³²Si in the d5/2–s1/2–d3/2 shell model with a surface delta force, spin 2

³²Si is modelled as six protons and ten neutrons outside an inert ¹⁶O core, in the finite basis of the orbits 0d5/2, 1s1/2 and 0d3/2 at ε = 0, 0.9 and 5.1 MeV. They interact only through the surface delta force −4πA δ(Ω₁₂), with all radial integrals set to 1 and A = 0.7 MeV. Bound E, the lowest of the 1,320 levels with spin I = 2.

Bounds are rounded outwards (lower ones down, upper ones up). Gaps come from the printed numbers, and each set of other percentages is rounded to sum to 100%, counting any unlisted rest.

Diagonal elements of the interaction V, in MeV:
d5/2–d5/2, J = 0…5: −2.10, −1.14, −0.48, −0.64, −0.20, −1.00
d5/2–s1/2, J = 2, 3: −0.56, −1.40 (T = 0) and −0.84, 0 (T = 1)
d5/2–d3/2, J = 1…4: −2.52, −1.00, −0.52, −1.00 (T = 0) and 0, −0.24, 0, −0.80 (T = 1)
s1/2–s1/2, J = 0, 1: −0.70, −0.70
s1/2–d3/2, J = 1, 2: −1.40, −0.84 (T = 0) and 0, −0.56 (T = 1)
d3/2–d3/2, J = 0…3: −1.40, −0.84, −0.28, −0.84
Between J = 0 pairs in d5/2, s1/2, d3/2, V ≈ [−2.10, −1.21, −1.71; −1.21, −0.70, −0.99; −1.71, −0.99, −1.40].

Average over all determinants of protons (d5/2)⁶, neutrons (d5/2)⁶ (s1/2)² (d3/2)². Pair counts times means of the unrounded V, isospin 0 then 1, are 21·(−0.900) + 45·(−0.420) for d5/2–d5/2, 6·(−1.050) + 18·(−0.350) for d5/2–s1/2, 6·(−1.050) + 18·(−0.350) for d5/2–d3/2, 1·(−0.700) for s1/2–s1/2, 4·(−0.350) for s1/2–d3/2 and 1·(−0.467) for d3/2–d3/2. With Σε = 12, this centroid, taken without regard to spin, is −53.57.

H is the sum over 120 pairs of V + (ε₁ + ε₂)/15, whose lowest eigenvalues, with their (J, T), are at least −3.975 (0, 1), −3.962 (1, 0), −2.314 (3, 0), −2.193 (2, 1), −2.113 (2, 0) and −1.981 (1, 0). So E ≥ 120·(−3.975) ≥ −477.00. By Yang's bound one pair state holds at most 16·10/(2·24) = 10/3 pairs, so filling the multiplets gives E ≥ 10·(−3.975) + 10·(−3.962) + (70/3)·(−2.314) + 50·(−2.193) + (50/3)·(−2.113) + 10·(−1.981) ≥ −298.04.

Minimizing ⟨H⟩ over two-body density matrices that obey necessary conditions gives a lower bound. Coupled to good angular momentum, the matrix has 63 entries, with ⟨I²⟩ = 6 (which fixes the spin only on average) and ⟨T²⟩ ≥ 6. D, Q and G require ⟨O†O⟩ ≥ 0 for O = aa, a†a† and a†a, and T1 and T2 require ⟨O†O + OO†⟩ ≥ 0 for a†a†a† and a†a†a, in blocks labelled by the rank and isospin of O. Where a row's optimum clearly violates a block not yet imposed, one is named. The last row gives up isospin averaging, to fix exactly Z = 6 valence protons.
conditions | blocks, largest size | E ≥ | gap | violated eigenvalue | time
D | 10, 5 | −308.33 | 5894% | G(1, 0): −14 | 30 ms
DQ | 20, 5 | −102.07 | 1041% | G(1, 0): −2.1 | 40 ms
DG | 22, 8 | −66.10 | 195% | Q(3, 0): −0.17 | 60 ms
DQG | 32, 8 | −63.97 | 145% | T2(3/2, 1/2): −0.18 | 80 ms
+T1 | 45, 22 | −63.43 | 132% | T2(5/2, 1/2): −0.12 | 0.2 s
+T2 | 60, 66 | −61.17 | 79% | – | 1 s
+sharp Z | 64, 130 | −58.84 | 24% | – | 13 s
From above, diagonalization (6,303 states, 1 s) gives −57.82. So −58.84 ≤ E ≤ −57.82 MeV, with the lower bound from the +sharp Z row, whose own certificate isn't printed. Gaps to that upper bound are shares of 4.25 MeV, the trial state's gain below the centroid.

In the trial state, the DQG certificate's squares make up its gap of 6.15 MeV (G 84%, Q 11%, D 5%). Of its 12 G blocks, these matter most. Listed, from unrounded values, are the lowest eigenvalue at the DQ optimum, the MeV lost if the block is dropped, its squares' value in the trial state, and the main transitions in its leading square.
block | eigenvalue | loss | value | transitions
(1, 0) | −2.10 | 8.3 | 0.44 | 74% d3/2→d5/2, 13% d3/2→d3/2, 6% d5/2→d3/2
(2, 0) | −1.96 | 2.7 | 0.93 | 55% d3/2→d5/2, 19% d3/2→s1/2, 8% s1/2→d3/2
(3, 0) | −2.08 | 1.9 | 0.95 | 29% d5/2→d5/2, 28% d3/2→d5/2, 26% s1/2→d5/2
(2, 1) | −0.42 | 1.2 | 1.48 | 29% s1/2→d5/2, 25% d3/2→s1/2, 14% d3/2→d3/2
(1, 1) | −0.76 | 0.76 | 1.33 | 54% d3/2→d5/2, 16% s1/2→s1/2, 15% d5/2→d5/2

The orbits' occupations (uncertified), and the number of pairs in the fullest J = 0 isotriplet:
optimum | d5/2 | s1/2 | d3/2 | pairs
DQ | 8.49 | 2.77 | 4.75 | 18.89
DQG | 9.85 | 3.01 | 3.15 | 3.23
+T1 | 9.76 | 2.99 | 3.24 | 3.06
+T2 | 10.39 | 3.06 | 2.55 | 2.87
diagonalization | 10.50 | 2.99 | 2.51 | 2.62

With ⟨H⟩ ≤ −57.82 added, the last rung proves that the lowest state has, on average, 9.54 to 11.37 nucleons in d5/2, 2.15 to 3.77 in s1/2 and 2.10 to 3.32 in d3/2. So d5/2 holds at least 0.63 fewer than the 12 of simple filling.